H₄³⁺ as a trapezoid: a lower bound from the local energy of a combination of Slater functions

An electron moves around these fixed nuclei, with positions (x, y, z) in bohr:
  1: charge 1 at (−1.22, 1.4, 0)
  2: charge 1 at (−1.22, −1.4, 0)
  3: charge 1 at (1.22, 2.8, 0)
  4: charge 1 at (1.22, −2.8, 0)
E is the ground-state energy. In atomic units, without the constant repulsion between the nuclei, H = −∇²/2 + V, where V is the sum over the nuclei of −(charge)/(distance from the nucleus). Write Δ for ∇².
A variational calculation with many Gaussians gives E ≈ −1.5231 (computed). The task is to prove a lower bound without a basis set.

Terms that are alike share a coefficient, and are written as sums:
  Σ is over all the nuclei
  Σ_A is over nuclei 1 and 2
  Σ_B is over nuclei 3 and 4
  Σ_K is over the pair (1, 2), 2.8 apart
  Σ_L is over the pairs (1, 3) and (2, 4), 2.8 apart
  Σ_M is over the pair (3, 4), 5.6 apart
Inside a sum, a is the electron's distance from the first nucleus and b from the second. So |∇a| = 1 and Δa = 2/a, and c = ∇a·∇b is the cosine of the angle between the directions to the two nuclei. Also r² = x² + y² + z².

For a positive function P, which may have cusps but no kink across a surface, the local energy of φ = P is
  W = Hφ/φ = V − ΔP/(2P).
For any state ψ, integration by parts gives ⟨ψ|H − W|ψ⟩ = ∫|∇ψ − ψ∇φ/φ|²/2 ≥ 0, so E ≥ inf W (Barta's inequality). If P is a linear combination of fixed functions, W ≥ a given bound is one linear constraint on the coefficients for each point, so the best bound comes from linear programs, and needs no integrals. Only a few constraints are active. Adding a multiple of f to P changes W at the rate ((V − W)f − Δf/2)/P. The sum of these rates, weighted by the active constraints' Lagrange multipliers, is the rate at which the best bound starts to change, so it gives the coefficient's sign. The exception is an f that outgrows P far away, as a negative coefficient would then make P negative. Limits are for ε → 0⁺. Where W diverges, the constraint is that its leading coefficient is not negative, and the rates are those of that coefficient. The rates use the printed coefficients. Multipliers and optimized values are only computed. The multipliers add up to 1, apart from those where W diverges, and negligible ones are left out. “Proved” means that P > 0 and W ≥ the bound were verified for all configurations by interval arithmetic on boxes, with 1/r as a coordinate far away, and with each pole bounded through its coefficient. Proved bounds are rounded down, and the gaps and their percentages come from the bounds and E as printed.

Far away, W tends to −k²/2 if P falls off as exp(−kr), so the bound can only approach E if k ≤ √(−2E) ≈ 1.75. Start with equal orbitals on all the nuclei, P = Σ(exp(−1.5a)). At a nucleus, W has a pole with coefficient 1.5/P minus the charge. For one nucleus of each kind:
  nucleus 1: P ≈ 1.030, coefficient 0.456
  nucleus 3: P ≈ 1.016, coefficient 0.476
No pole is negative, and E ≥ −2.1 is proved, which leaves a gap of 0.58 to the computed E. W is lowest at (0, 0, 0), 1.9 from nuclei 1 and 2, which is constraint (1).

Each new term comes from a scan of simple ones, with exponents and constants sized from the variational calculation. Every candidate in turn is added, with all the coefficients roughly optimized, and is set aside if that fails or makes them very large. One of the rest is picked by how close its bound comes to the computed E, with a penalty for a long formula. The other candidates shown are sampled afterwards, favouring those that gain, but leaving out any that beat it or nearly tie. Pairs of the candidates shown are tried too, though some may be skipped. A pair is kept only if it looks clearly better than those tried that include the term picked and have no tiny coefficient. The search also tries dropping a term that it added earlier. These tries are reported only when they are adopted.

Round 1. About 100 candidates are tried for a term βf, including these:
  f = Σ_M((a² − b²) exp(−2a) + (b² − a²) exp(−2b)), Δf = Σ_M((−12a + 4b²/a + 4a² − 4b² + 8bc) exp(−2a) + (4a²/b − 12b − 4a² + 8ac + 4b²) exp(−2b)).
  f = Σ_L((b² − a²) exp(−2b)), Δf = Σ_L((4a²/b − 12b − 4a² + 8ac + 4b²) exp(−2b)).
  f = exp(−2√(5 + r²)), Δf = (4r²/(5 + r²) + 2r²/((5 + r²)√(5 + r²)) − 6/√(5 + r²)) exp(−2√(5 + r²)).
  f = Σ_L(ab exp(−0.75a − 0.75b)), Δf = Σ_L((2a/b + 2b/a − 3a − 3b + 2c + 1.125ab − 1.5ac − 1.5bc + 1.125abc) exp(−0.75a − 0.75b)). It outgrows P far away, so β ≥ 0.
  f = Σ_K((a² − b²) exp(−2a) + (b² − a²) exp(−2b)), Δf = Σ_K((−12a + 4b²/a + 4a² − 4b² + 8bc) exp(−2a) + (4a²/b − 12b − 4a² + 8ac + 4b²) exp(−2b)).
  f = Σ_A(a² exp(−1.5a)), Δf = Σ_A((6 − 9a + 2.25a²) exp(−1.5a)). It outgrows P far away, so β ≥ 0.
  f = Σ_M((a − b)² exp(−0.75a − 0.75b)), Δf = Σ_M((4(a − b)/a − 1.5(a − b)²/a − 4(a − b)/b − 1.5(a − b)²/b + 4(1 − c) + 1.125(1 + c)(a − b)²) exp(−0.75a − 0.75b)).
With all the coefficients optimized again:
  f | rate at (1) | best β | bound
  Σ_M((a² − b²) exp(−2a) + (b² − a²) exp(−2b)) | 0.63 | 0.015 | −2.09
  Σ_L((b² − a²) exp(−2b)) | 0.10 | no gain (meaning under about 1% of what is left to gain)
  exp(−2√(5 + r²)) | 0.14 | 14 | −1.97
  Σ_L(ab exp(−0.75a − 0.75b)) | 1.3 | 0.72 | −1.89
  Σ_K((a² − b²) exp(−2a) + (b² − a²) exp(−2b)) | 2.9 | 0.050 | −2.00
  Σ_A(a² exp(−1.5a)) | 2.3 | 0.26 | −1.86
  Σ_M((a − b)² exp(−0.75a − 0.75b)) | −0.24 | −0.23 | −2.06
Keep Σ_A(a² exp(−1.5a)), so that P = Σ(exp(−1.5a)) + β Σ_A(a² exp(−1.5a)).
With β = 0.3, E ≥ −1.87 is proved, which leaves a gap of 0.35.
At the optimum, the active constraint is:
  (1) (−0.92, 0.53, 0), 0.92 from nucleus 1: multiplier 1

Round 2. About 100 candidates are tried for a term γf, including these:
  f = z² exp(−2√(5 + r²)), Δf = (2 + 4r²z²/(5 + r²) + 2r²z²/((5 + r²)√(5 + r²)) − 14z²/√(5 + r²)) exp(−2√(5 + r²)).
  f = Σ_M(exp(−a − b)), Δf = Σ_M((−2/a − 2/b + 2 + 2c) exp(−a − b)).
  f = Σ_A(a exp(−1.5a)), Δf = Σ_A((2/a − 6 + 2.25a) exp(−1.5a)).
  f = Σ_A(exp(−1.5a)), Δf = Σ_A((2.25 − 3/a) exp(−1.5a)).
With all the coefficients optimized again:
  f | rate at (1) | best γ | bound
  z² exp(−2√(5 + r²)) | −0.016 | −2.2 | −1.83
  Σ_M(exp(−a − b)) | −0.00095 | no gain
  Σ_A(a exp(−1.5a)) | 0.30 | 0.34 | −1.81
  Σ_A(exp(−1.5a)) | 0.028 | 1.4 | −1.84
Keep Σ_A(a exp(−1.5a)), so that P = Σ(exp(−1.5a)) + β Σ_A(a² exp(−1.5a)) + γ Σ_A(a exp(−1.5a)).
With γ = 0.3 and β = 0.26, E ≥ −1.82 is proved, which leaves a gap of 0.30.
At the optimum, the active constraints are:
  (1) (0.32, 1.91, 0), 1.3 from nucleus 3: multiplier 0.86
  (2) (−1.02, 1.03, 0), 0.42 from nucleus 1: multiplier 0.14

Round 3. About 100 candidates are tried for a term δf, including these:
  f = exp(−2√(5 + r²)).
  f = Σ_M((a − b) exp(−1.5a) + (b − a) exp(−1.5b)), Δf = Σ_M((2/a − 2/b − 6 + 3b/a + 2.25a − 2.25b + 3c) exp(−1.5a) + (−2/a + 2/b − 6 + 3a/b − 2.25a + 2.25b + 3c) exp(−1.5b)).
  f = exp(−2√(2 + r²)), Δf = (4r²/(2 + r²) + 2r²/((2 + r²)√(2 + r²)) − 6/√(2 + r²)) exp(−2√(2 + r²)).
  f = Σ_M(ab exp(−0.75a − 0.75b)), Δf = Σ_M((2a/b + 2b/a − 3a − 3b + 2c + 1.125ab − 1.5ac − 1.5bc + 1.125abc) exp(−0.75a − 0.75b)).
With all the coefficients optimized again:
  f | rates at (1), (2) | weighted sum | best δ | bound
  exp(−2√(5 + r²)) | −0.00051, −0.0076 | −0.0015 | −2.1 | −1.804
  Σ_M((a − b) exp(−1.5a) + (b − a) exp(−1.5b)) | 0.75, 0.092 | 0.66 | 0.11 | −1.764
  exp(−2√(2 + r²)) | −0.0092, −0.033 | −0.013 | −0.25 | −1.804
  Σ_M(ab exp(−0.75a − 0.75b)) | 0.031, −0.10 | 0.013 | 1.0 | −1.801
Keep Σ_M((a − b) exp(−1.5a) + (b − a) exp(−1.5b)), so that P = Σ(exp(−1.5a)) + β Σ_A(a² exp(−1.5a)) + γ Σ_A(a exp(−1.5a)) + δ Σ_M((a − b) exp(−1.5a) + (b − a) exp(−1.5b)).
With δ = 0.1, γ = 0.4 and β = 0.2, E ≥ −1.77 is proved, which leaves a gap of 0.25.

Round 4. So far k = 1.5. Try other values in P = Σ(exp(−ka)) + β Σ_A(a² exp(−ka)) + γ Σ_A(a exp(−ka)) + δ Σ_M((a − b) exp(−ka) + (b − a) exp(−kb)), optimizing the coefficients for each:
  k = 1.2: −1.810
  k = 1.3: −1.792
  k = 1.5: −1.764
  k = 1.6: −1.752
  k = 1.7: −1.758
Keep k = 1.6, so that P = Σ(exp(−1.6a)) + β Σ_A(a² exp(−1.6a)) + γ Σ_A(a exp(−1.6a)) + δ Σ_M((a − b) exp(−1.6a) + (b − a) exp(−1.6b)).
With δ = 0.1, γ = 0.5 and β = 0.27, E ≥ −1.76 is proved, which leaves a gap of 0.24.

Round 5. About 100 candidates are tried for a term ηf, including these:
  f = Σ_K((a + b)² exp(−0.8a − 0.8b)), Δf = Σ_K((4(a + b)/a − 1.6(a + b)²/a + 4(a + b)/b − 1.6(a + b)²/b + 4(1 + c) − 6.4(1 + c)(a + b) + 1.28(1 + c)(a + b)²) exp(−0.8a − 0.8b)).
  f = Σ_K(b exp(−1.6a) + a exp(−1.6b)), Δf = Σ_K((2/b − 3.2b/a + 2.56b − 3.2c) exp(−1.6a) + (2/a − 3.2a/b + 2.56a − 3.2c) exp(−1.6b)).
  f = Σ_B(a exp(−1.6a)), Δf = Σ_B((2/a − 6.4 + 2.56a) exp(−1.6a)).
  f = Σ_L(exp(−0.32a − 1.28b)), Δf = Σ_L((−0.64/a − 2.56/b + 0.1024(17 + 8c)) exp(−0.32a − 1.28b)).
  f = x exp(−2√(2 + r²)), Δf = (4r²x/(2 + r²) + 2r²x/((2 + r²)√(2 + r²)) − 10x/√(2 + r²)) exp(−2√(2 + r²)).
With all the coefficients optimized again:
  f | best η | bound
  Σ_K((a + b)² exp(−0.8a − 0.8b)) | −0.070 | −1.730
  Σ_K(b exp(−1.6a) + a exp(−1.6b)) | −0.048 | −1.725
  Σ_B(a exp(−1.6a)) | no gain
  Σ_L(exp(−0.32a − 1.28b)) | no gain
  x exp(−2√(2 + r²)) | −0.13 | −1.740
Keep Σ_K(b exp(−1.6a) + a exp(−1.6b)), so that P = Σ(exp(−1.6a)) + β Σ_A(a² exp(−1.6a)) + γ Σ_A(a exp(−1.6a)) + δ Σ_M((a − b) exp(−1.6a) + (b − a) exp(−1.6b)) + η Σ_K(b exp(−1.6a) + a exp(−1.6b)).
With η = −0.05, δ = 0.118, γ = 0.4 and β = 0.26, E ≥ −1.73 is proved, which leaves a gap of 0.21.
At the optimum, the active constraints are:
  (1) (0.2, 2.1, 0), 1.2 from nucleus 3: multiplier 0.78
  (2) (−0.76, 1.43, 0), 0.46 from nucleus 1: multiplier 0.12
  (3) (0.9, 3.4, 0), 0.68 from nucleus 3: multiplier 0.1

Round 6. About 90 candidates are tried for a term ζf, including these:
  f = x exp(−1.6√(5 + r²))/(5 + r²), Δf = (−8x/((5 + r²)√(5 + r²)) − 10x/(5 + r²)² + 2.56r²x/(5 + r²)² + 8r²x/((5 + r²)²√(5 + r²)) + 8r²x/(5 + r²)³) exp(−1.6√(5 + r²)).
  f = Σ_K((a² − b²) exp(−4a) + (b² − a²) exp(−4b)), Δf = Σ_K((−24a + 8b²/a + 16a² − 16b² + 16bc) exp(−4a) + (8a²/b − 24b − 16a² + 16ac + 16b²) exp(−4b)).
  f = Σ_L(exp(−1.6a)/(1 + b)), Δf = Σ_L((−3.2/(a(1 + b)) + 2.56/(1 + b) − 2/(b(1 + b)²) + 3.2c/(1 + b)² + 2/(1 + b)³) exp(−1.6a)).
  f = Σ_K((a² − b²) exp(−2a) + (b² − a²) exp(−2b)).
  f = Σ_L(b² exp(−1.6a)), Δf = Σ_L((6 − 3.2b²/a + 2.56b² − 6.4bc) exp(−1.6a)).
  f = Σ_M(exp(−a − b)).
With all the coefficients optimized again:
  f | rates at (1), (2), (3) | weighted sum | best ζ | bound
  x exp(−1.6√(5 + r²))/(5 + r²) | 0.00014, 0.00092, −0.00040 | 0.00018 | no gain
  Σ_K((a² − b²) exp(−4a) + (b² − a²) exp(−4b)) | 0.39, 1.2, 0.0065 | 0.45 | 0.0058 | −1.722
  Σ_L(exp(−1.6a)/(1 + b)) | 0.056, 0.28, −0.032 | 0.074 | 0.66 | −1.693
  Σ_K((a² − b²) exp(−2a) + (b² − a²) exp(−2b)) | 0.93, −5.5, 0.47 | 0.11 | no gain
  Σ_L(b² exp(−1.6a)) | −2.5, −4.9, −0.23 | −2.6 | −0.014 | −1.699
  Σ_M(exp(−a − b)) | 0.0016, −0.0024, −0.0046 | 0.0005 | no gain
Keep Σ_L(exp(−1.6a)/(1 + b)), so that P = Σ(exp(−1.6a)) + β Σ_A(a² exp(−1.6a)) + γ Σ_A(a exp(−1.6a)) + δ Σ_M((a − b) exp(−1.6a) + (b − a) exp(−1.6b)) + η Σ_K(b exp(−1.6a) + a exp(−1.6b)) + ζ Σ_L(exp(−1.6a)/(1 + b)).
With ζ = 0.7, η = −0.1, δ = 0.1, γ = 0.3 and β = 0.32, E ≥ −1.698 is proved, which leaves a gap of 0.17.

Round 7. About 90 candidates are tried for a term κf, including these:
  f = exp(−1.6√(5 + r²)), Δf = (2.56r²/(5 + r²) + 1.6r²/((5 + r²)√(5 + r²)) − 4.8/√(5 + r²)) exp(−1.6√(5 + r²)).
  f = exp(−2√(5 + r²)).
  f = x exp(−1.6√(5 + r²))/(5 + r²).
  f = Σ_K(ab exp(−a − b)), Δf = Σ_K((2a/b + 2b/a − 4a − 4b + 2c + 2ab − 2ac − 2bc + 2abc) exp(−a − b)).
  f = Σ_A(exp(−1.6a)/(5 + a)), Δf = Σ_A((−3.2/(a(5 + a)) + 2.56/(5 + a) − 2/(a(5 + a)²) + 3.2/(5 + a)² + 2/(5 + a)³) exp(−1.6a)).
  f = Σ_M(ab exp(−a − b)), Δf = Σ_M((2a/b + 2b/a − 4a − 4b + 2c + 2ab − 2ac − 2bc + 2abc) exp(−a − b)).
With all the coefficients optimized again:
  f | best κ | bound
  exp(−1.6√(5 + r²)) | 1.9 | −1.670
  exp(−2√(5 + r²)) | 4.4 | −1.672
  x exp(−1.6√(5 + r²))/(5 + r²) | −0.50 | −1.687
  Σ_K(ab exp(−a − b)) | 0.14 | −1.680
  Σ_A(exp(−1.6a)/(5 + a)) | 1.0 | −1.690
  Σ_M(ab exp(−a − b)) | no gain
Some of their pairs, including the one that looked best, as κf + νg:
  f | g | best κ, ν | bound
  exp(−2√(5 + r²)) | Σ_K(ab exp(−a − b)) | 5.2, −0.092 | −1.672
  x exp(−1.6√(5 + r²))/(5 + r²) | Σ_M(ab exp(−a − b)) | −11, 7.3 | −1.639
  exp(−1.6√(5 + r²)) | Σ_A(exp(−1.6a)/(5 + a)) | 1.9, −2.7 | −1.655
  exp(−1.6√(5 + r²)) | exp(−2√(5 + r²)) | 3.8, −4.3 | −1.670
Keep x exp(−1.6√(5 + r²))/(5 + r²) and Σ_M(ab exp(−a − b)), so that P = Σ(exp(−1.6a)) + β Σ_A(a² exp(−1.6a)) + γ Σ_A(a exp(−1.6a)) + δ Σ_M((a − b) exp(−1.6a) + (b − a) exp(−1.6b)) + η Σ_K(b exp(−1.6a) + a exp(−1.6b)) + ζ Σ_L(exp(−1.6a)/(1 + b)) + κx exp(−1.6√(5 + r²))/(5 + r²) + ν Σ_M(ab exp(−a − b)).
With ν = 7, κ = −10, ζ = 2, η = −0.17, δ = 0.09, γ = 0.34 and β = 0.19, E ≥ −1.643 is proved, which leaves a gap of 0.12.

So far, P = Σ(exp(−1.6a)) + 0.19 Σ_A(a² exp(−1.6a)) + 0.34 Σ_A(a exp(−1.6a)) + 0.09 Σ_M((a − b) exp(−1.6a) + (b − a) exp(−1.6b)) − 0.17 Σ_K(b exp(−1.6a) + a exp(−1.6b)) + 2 Σ_L(exp(−1.6a)/(1 + b)) − 10x exp(−1.6√(5 + r²))/(5 + r²) + 7 Σ_M(ab exp(−a − b))
gives E ≥ −1.643. The gap is 7.9% of the binding energy, −E.

The search went further. Those steps are left out, as each gained little or was not proved, but they did lead to a better bound. The best one proved is E ≥ −1.633, which leaves a gap of 0.11, and comes from
  P = Σ(exp(−1.6a)) + 0.126 Σ_A(a² exp(−1.6a)) + 0.4 Σ_A(a exp(−1.6a)) + 0.09 Σ_M((a − b) exp(−1.6a) + (b − a) exp(−1.6b)) − 0.17 Σ_K(b exp(−1.6a) + a exp(−1.6b)) + 1.7 Σ_L(exp(−1.6a)/(1 + b)) − 12x exp(−1.6√(5 + r²))/(5 + r²) + 8 Σ_M(ab exp(−a − b)) + 0.3 Σ_L(exp(−0.8a − 1.6b)).